Ground-state bootstrap of a loop of three Josephson junctions

Superconducting islands 1 and 2 and the ground, 0, are joined by the junctions 1–0 (two pairs at a time), 1–2 (flux phase π/2) and 2–0. A junction of the default area, 1, has capacitance C and Josephson energy 0.5, in units of e²/2C. A further capacitance C joins 1–2. H = 4nᵀc⁻¹n + V, where c is the capacitance matrix in units of C, nⱼ = −i ∂/∂φⱼ counts Cooper pairs, with no cut-off, and
  V = −0.5 cos φ₂ − 0.5 cos 2φ₁ + 0.5 sin(φ₁ − φ₂).
Bound the ground energy E₀ on both sides.

Bounds, including derived ones, are rounded outwards (lower ones down, upper ones up). Gaps and growth factors come from the printed numbers.

Here c = [3, −2; −2, 3], so the charging energy is 2.4n₁² + 3.2n₁n₂ + 2.4n₂². The ground state is invariant under (φ₁, φ₂) → (−φ₁ + π, −φ₂). For an angle θ, write i[H, θ] = 2κm with [θ, m] = i, and V′ = i[m, V]. The stationarity of m sin tθ is the recursion 2κt⟨m cos tθ m⟩ = ⟨V′ sin tθ⟩ − ½κt³⟨cos tθ⟩. For instance, at t = 1:
  θ = 2φ₁: κ = 9.6, m = (3n₁ + 2n₂)/6, V′ = (2 sin φ₂ + 6 sin 2φ₁ + cos(φ₁ − φ₂))/12
    ⟨m cos θ m⟩ = (30 − 576⟨cos 2φ₁⟩ + 5⟨sin(φ₁ + φ₂)⟩ − 10⟨cos(2φ₁ + φ₂)⟩ + 10⟨cos(2φ₁ − φ₂)⟩ − 30⟨cos 4φ₁⟩ + 5⟨sin(3φ₁ − φ₂)⟩)/2304
  θ = φ₁ − φ₂: κ = 1.6, m = 0.5n₁ − 0.5n₂, V′ = −0.25 sin φ₂ + 0.5 sin 2φ₁ + 0.5 cos(φ₁ − φ₂)
    ⟨m cos θ m⟩ = (5⟨cos φ₁⟩ + 10⟨cos(φ₁ + φ₂)⟩ − 32⟨cos(φ₁ − φ₂)⟩ − 5⟨cos(φ₁ − 2φ₂)⟩ − 10⟨cos(3φ₁ − φ₂)⟩ + 10⟨sin(2φ₁ − 2φ₂)⟩)/128
  θ = φ₂: κ = 2.4, m = (2n₁ + 3n₂)/3, V′ = (3 sin φ₂ + 4 sin 2φ₁ − cos(φ₁ − φ₂))/6
    ⟨m cos θ m⟩ = (15 − 5⟨sin φ₁⟩ − 72⟨cos φ₂⟩ − 15⟨cos 2φ₂⟩ − 20⟨cos(2φ₁ + φ₂)⟩ + 20⟨cos(2φ₁ − φ₂)⟩ + 5⟨sin(φ₁ − 2φ₂)⟩)/288

For a real periodic F, H is the local energy ε = (H exp F)/exp F plus a positive form in the operators ∂ⱼ − ∂ⱼF. Take
  F = 0.19 cos φ₂ + 0.05 cos 2φ₁ − 0.26 sin(φ₁ − φ₂)
  ∂₁F = −0.1 sin 2φ₁ − 0.26 cos(φ₁ − φ₂)
  ∂₂F = −0.19 sin φ₂ + 0.26 cos(φ₁ − φ₂)
  ε = −0.1094 + 0.03952 sin φ₁ − 0.044 cos φ₂ − 0.02 cos 2φ₁ − 0.0208 sin(φ₁ + φ₂) + 0.084 sin(φ₁ − φ₂) + 0.04332 cos 2φ₂ + 0.0304 cos(2φ₁ + φ₂) − 0.0304 cos(2φ₁ − φ₂) − 0.03952 sin(φ₁ − 2φ₂) + 0.012 cos 4φ₁ − 0.0208 sin(3φ₁ − φ₂) − 0.05408 cos(2φ₁ − 2φ₂)
A sum of squares proves ε ≥ −0.29, so E₀ ≥ −0.29.

At level L, an operator O combines products of up to L of V's exponentials, and of up to L − 1 with one nⱼ. Every state has ⟨O†O⟩ ≥ 0, and the ground state is stationary and has ⟨O†[H, O]⟩ ≥ 0 too. The least and greatest ⟨H⟩ that they allow bound E₀, by exactly checked semidefinite duals. The gap is from the lower bound to the best trial energy, relative to the energy gained from V, −E₀ ≈ 0.139.

L | operators | lower, from ⟨O†O⟩ alone | lower | upper | gap | seconds
1 | 9 | −0.315 | −0.178 | none | 0.28 | 0.08
2 | 39 | −0.1417 | −0.139530 | 1.072 | 5.0×10⁻⁴ | 0.7
3 | 103 | −0.139479 | −0.139459956 | 0.565 | 7.2×10⁻⁹ | 13

Trial states give E₀ ≤ −0.065 (a product state) and E₀ ≤ −0.139459955 (all |nⱼ| ≤ 15). The bootstrap's upper bound can't pass about 0.31, the ground energy with n shifted by (0.5, 0), whose commutators are the same. With constraints left out at level 2:

restriction | lower | distance from the best trial energy grows by
only multiples of one term's angle | −0.1419 | ×35
⟨O†[H, O]⟩ ≥ 0 only at level 1, stationarity kept | −0.1409 | ×21
no product of two exponentials | −0.1452 | ×82
no new operator uses 2φ₁ | −0.1422 | ×39
no new operator uses φ₂ | −0.1435 | ×58

The constraints bound other means too. The last two columns are uncertified.

mean of | certified at level 2, with ⟨H⟩ ≤ the trial energy | an optimum of ⟨O†O⟩ ≥ 0 at level 1 | product state
cos 2φ₁ | [0.0512, 0.0523] | 0.21 | 0.051
sin(φ₁ − φ₂) | [−0.2937, −0.2881] | −0.47 | −0.0077
cos φ₂ | [0.2001, 0.2039] | 0.41 | 0.21
n₁² | [0.0487, 0.0506] | 0.080 | 0.0061
n₁n₂ | [−0.0445, −0.0426] | −0.057 | 0 within 10⁻⁴
n₂² | [0.0629, 0.0648] | 0.089 | 0.022

O = 0.1 sin φ₂ + cos(φ₁ − φ₂) has zero mean, ⟨O[H, O]⟩ ≤ 0.829 and ⟨O²⟩ ≥ 0.486, so E₁ − E₀ ≤ 1.706 (diagonalization gives 1.587). Second-order perturbation theory gives −0.14323, which is provably too low.